Consistent marginals for the spin-½ Heisenberg chain with four-spin exchange

Each site n ∈ ℤ has a spin Sₙ of length ½ (ħ = 1), and

H = Σₙ [Sₙ·Sₙ₊₁ − 0.4 (Sₙ·Sₙ₊₁)(Sₙ₊₂·Sₙ₊₃)].

Bound the ground-state energy per site, e, by requiring a cluster's density matrix to look translation invariant.

Gaps and percentages come from the printed, rounded numbers.

On S₁…S₅, sharing each term equally among its copies gives

K = (1/4) (S₁·S₂ + S₂·S₃ + S₃·S₄ + S₄·S₅) − (1/5) [(S₁·S₂)(S₃·S₄) + (S₂·S₃)(S₄·S₅)],

whose translates add up to H. The sectors of K begin at −0.59935 for total spin ½ (5 multiplets), −0.137 for 3/2 (4) and 0.225 for 5/2 (1). So e ≥ −0.59935 (bounds are verified and rounded outwards). Averaged over translations, the true state has the same reduced density matrix (marginal) on S₁…S₄ and S₂…S₅, and minimizing ⟨K⟩ under that condition raises the bound to −0.59399. To see what matters, each row below requires one more operator to have the same mean on all its copies in the cluster. Each was picked for its gain and simplicity, from up to 13 tried at that step.

operator | copies' means in the previous optimal density matrix | e ≥ | part of the full gain so far
Sₙ·Sₙ₊₁ | −0.52, −0.43, −0.43, −0.52 | −0.59399 | 100%

The multipliers of these conditions add terms that cancel between translates. Rounded, they give the certificate

K′ = 0.2 S₁·S₂ + 0.3 S₂·S₃ + 0.3 S₃·S₄ + 0.2 S₄·S₅ − 0.2 (S₁·S₂)(S₃·S₄) − 0.2 (S₂·S₃)(S₄·S₅).

The sectors of K′ begin at −0.59429 for total spin ½, −0.186 for 3/2 and 0.225 for 5/2. So e ≥ −0.59429. The last row's −0.59399 uses the multipliers before rounding, in a separate certificate.

On S₁…S₇, equal shares give −0.5856, and equal marginals on S₁…S₆ and S₂…S₇ give −0.5727.

operator | copies' means in the previous optimal density matrix | e ≥ | part of the full gain so far
Sₙ·Sₙ₊₁ | −0.57, −0.38, −0.46, −0.46, −0.38, −0.57 | −0.5728 | 99%

Rounded, the multipliers of these conditions give

K″ = 0.06 S₁·S₂ + 0.18 S₂·S₃ + 0.26 S₃·S₄ + 0.26 S₄·S₅ + 0.18 S₅·S₆ + 0.06 S₆·S₇ − 0.1 (S₁·S₂)(S₃·S₄) − 0.1 (S₂·S₃)(S₄·S₅) − 0.1 (S₃·S₄)(S₅·S₆) − 0.1 (S₄·S₅)(S₆·S₇).

The sectors of K″ begin at −0.57284 for total spin ½, −0.440 for 3/2, −0.131 for 5/2 and 0.225 for 7/2. So e ≥ −0.5729. The last row's −0.5728 uses the multipliers before rounding, and the full −0.5727 uses all the conditions, in separate certificates.

Matrix-product states of bond dimension χ give e ≤ −0.520 (χ = 2), −0.544 (χ = 4), −0.547 (χ = 8) and −0.548 (χ = 16 to 32). The best product state found has −0.275, so the correlation energy is about 0.273. The table's three lower bounds impose no condition, equal means for the terms of H, and equal marginals. The gap from the third to −0.548 is given relative to the correlation energy.

cluster | states | no condition | terms of H | marginals | gap | time
S₁…S₄ | 16 | −0.754 | −0.675 | −0.675 | 47% | 0.01 s
S₁…S₅ | 32 | −0.59935 | −0.59399 | −0.59399 | 17% | 0.03 s
S₁…S₆ | 64 | −0.642 | −0.59399 | −0.59399 | 17% | 0.03 s
S₁…S₇ | 128 | −0.5856 | −0.5727 | −0.5727 | 9.0% | 0.04 s
S₁…S₈ | 256 | −0.610 | −0.5727 | −0.5727 | 9.0% | 0.07 s
S₁…S₉ | 512 | −0.579 | −0.564 | −0.564 | 5.9% | 0.2 s
S₁…S₁₀ | 1024 | −0.59393 | −0.564 | −0.564 | 5.9% | 3 s

Hence −0.564 ≤ e ≤ −0.548. The lower bound comes from the marginals on S₁…S₉, by a separate certificate that is not printed. On S₁…S₁₀, operators outside H add nothing to the digits of −0.564.

uncertified mean | optimum on 5 spins | on 10 | trial state
Sₙ·Sₙ₊₁ | −0.465 | −0.450 | −0.441
(Sₙ·Sₙ₊₁)(Sₙ₊₂·Sₙ₊₃) | 0.322 | 0.285 | 0.268

The optimum has entropy 1.00 bits on S₁…S₅ but 1.31 on S₁…S₄, a drop that no translation-invariant state can have. On S₁…S₁₀ the drop is 1.0 bits.

With coefficient g on O = (Sₙ·Sₙ₊₁)(Sₙ₊₂·Sₙ₊₃), equal marginals within S₁…S₈ and freshly optimized trial states with χ ≤ 16 give:

g | e ≥ | e ≤ | product state | gap | ⟨O⟩ at the optimum | in the trial state
−0.2 | −0.515 | −0.495 | −0.263 | 8.6% | 0.291 | 0.263
−0.4 | −0.5727 | −0.548 | −0.275 | 9.0% | 0.295 | 0.268
−0.6 | −0.633 | −0.602 | −0.288 | 9.9% | 0.299 | 0.271
−0.8 | −0.693 | −0.656 | −0.300 | 10% | 0.301 | 0.274
−1.2 | −0.814 | −0.766 | −0.325 | 11% | 0.304 | 0.278